The scattering parameter of the finite-range potential (1 − r⁴)/r in two dimensions, |m| = 1, bounded by its Born series

In the continuum in two dimensions, H = −∇² + g v(r) (ħ = 1, mass ½), with v(r) = (1 − r⁴)/r for r < 1 and v = 0 beyond. At zero energy and |m| = 1 the radial function R approaches r − a/r. How tightly do N Born terms confine a at g = −3.7 and g = 30, and what changes with |m| = 2?

Bounds are rounded outwards (lower ones down, upper ones up), as is the limit on the eigenvalues x, but coefficients in formulas go to the nearest. Percentages, except shares of μ, come from the printed numbers.

Expand R/r = Σ(−g)ⁿfₙ from the free solution f₀ = 1. Later orders are bounded and solve −fₙ₊₁″ − 3fₙ₊₁′/r = v fₙ with fₙ₊₁′(1) = −2fₙ₊₁(1). Then a = m₀g − m₁g² + m₂g³ − …, with mₙ = fₙ₊₁(1).

v f₀ = 1/r − r³
f₁ = 2/5 − r/3 + r⁵/35
m₀ = 2/21 ≈ 0.09523810
v f₁ = 2/(5r) − 1/3 − 2r³/5 + 38r⁴/105 − r⁸/35
f₂ = 166/1575 − 2r/15 + r²/24 + 2r⁵/175 − 19r⁶/2520 + r¹⁰/4200
m₁ = 1/56 ≈ 0.01785714
v f₂ = 166/(1575r) − 2/15 + r/24 − 166r³/1575 + 76r⁴/525 − 31r⁵/630 − 2r⁸/175 + 7r⁹/900 − r¹³/4200
f₃ = 6493/269500 − 166r/4725 + r²/60 − r³/360 + 166r⁵/55125 − 19r⁶/6300 + 31r⁷/39690 + r¹⁰/10500 − 7r¹¹/128700 + r¹⁵/1071000
m₂ = 32171/8771490 ≈ 0.003667678
m₃ = 433219/562837275, m₄ ≈ 0.0001624945, m₅ ≈ 0.00003436451, m₆ ≈ 7.271266×10⁻⁶

These are moments of a positive measure μ on the eigenvalues x of the Birman–Schwinger kernel K = √v (−∇²)⁻¹ √v, and a = ∫ g dμ/(1 + gx). Here Tr K = 2/5 = 0.4 and Tr K² = 16/315 ≈ 0.050794, which exceeds each x², so 0 < x < 1/4.4. For g > −4.4, Jensen's inequality for dμ shows that (2g/21)/(1 + 3g/16) is below a for repulsion and above it for attraction. For x dμ it gives a ≤ 2g/21 − (g²/56)/(1 + 128684g/626535). For (1 − 4.4x)dμ, whose mean is (m₁ − 4.4m₂)/(m₀ − 4.4m₁) ≈ 0.103162, it gives a ≥ 0.0305201g/(1 + 0.103162g) + 0.0647180g/(1 + 5g/22). With m₀m₂ − m₁² = 179339/5894441280, m₀m₃ − m₁m₂ ≈ 7.8110×10⁻⁶ and m₁m₃ − m₂² ≈ 2.9288×10⁻⁷, the two-point Gauss rule sharpens the first formula to (2g/21 + 0.00659336g²)/(1 + 0.256730g + 0.00962631g²). Decimals are shown rounded, while these formulas, the Born sums and the bounds use unrounded ones. The tables use such rules for N moments, fixing nodes at the ends of the range as needed (Radau, Lobatto), and gaps are relative to a as found by direct integration.

At g = −3.7 the sector has no bound state, since 3.7 < 4.4:
N | Born sum | lower | upper | gap
1 | −0.3524 | −2.22 | −0.35 | 129%
2 | −0.5968 | −1.89 | −1.15 | 51%
3 | −0.7826 | −1.69 | −1.370 | 22%
4 | −0.9269 | −1.58 | −1.4411 | 9.6%
5 | −1.040 | −1.465 | −1.44545 | 1.4%
6 | −1.128 | −1.4480 | −1.445897 | 0.15%
7 | −1.197 | −1.445987 | −1.44591209 | 0.0052%
Direct integration (uncertified) gives −1.44591291, so the four-term sum misses by 36% and the Gauss rule by 0.33%.

At g = 30 the series diverges, its radius being below m₀/m₁ ≈ 5.333:
N | Born sum | lower | upper | gap
1 | 2.857 | 0.365 | 2.86 | 484%
2 | −13.21 | 0.431 | 0.802 | 72%
3 | 85.81 | 0.471 | 0.614 | 28%
4 | −537.6 | 0.5062 | 0.573 | 13%
5 | 3411 | 0.5083 | 0.5199 | 2.3%
6 | −21640 | 0.51466 | 0.5188 | 0.80%
7 | 137400 | 0.51476 | 0.51534 | 0.11%
Direct integration (uncertified) gives 0.51518, so the upper bound has 87% of the slack at N = 4. The hard sphere's a ≤ 1 beats the upper bound up to N = 1.

With |m| = 2, R approaches r² − a/r², R/r² = Σ(−g)ⁿfₙ, f₀ = 1 and −fₙ₊₁″ − 5fₙ₊₁′/r = v fₙ with fₙ₊₁′(1) = −4fₙ₊₁(1):
v f₀ = 1/r − r³
f₁ = 1/5 − r/5 + r⁵/45
m₀ = 1/45 ≈ 0.02222222
v f₁ = 1/(5r) − 1/5 − r³/5 + 2r⁴/9 − r⁸/45
f₂ = 16/675 − r/25 + r²/60 + r⁵/225 − r⁶/270 + r¹⁰/6300
m₁ = 2/1575 ≈ 0.001269841
v f₂ = 16/(675r) − 1/25 + r/60 − 16r³/675 + 2r⁴/45 − 11r⁵/540 − r⁸/225 + 73r⁹/18900 − r¹³/6300
f₃ = 193/86625 − 16r/3375 + r²/300 − r³/1260 + 16r⁵/30375 − r⁶/1350 + r⁷/3780 + r¹⁰/31500 − 73r¹¹/3118500 + r¹⁵/1795500
m₂ = 349/4039875 ≈ 0.00008638881
m₃ = 16061/2585520000
Now Tr K = 1/5 = 0.2 and Tr K² = 1/135 ≈ 0.0074074, so 0 < x < 1/11.6. For g > −11.6, 0.0127967g/(1 + 5408g/151335) + 0.00942557g/(1 + 5g/58) ≤ a ≤ g/45 − (2g²/1575)/(1 + 349g/5130). At g = −3.7 that is −0.10578 ≤ a ≤ −0.10545, around the integrated −0.1055822, a gap of 0.31% instead of 22%. The Gauss rule (g/45 + 4099g²/5255040)/(1 + 23083g/250240 + 0.00138356g²) gives a ≤ −0.1055779. Numerically, the largest x is 1/13.42 instead of 1/4.725, and its share of μ 66% instead of 85%.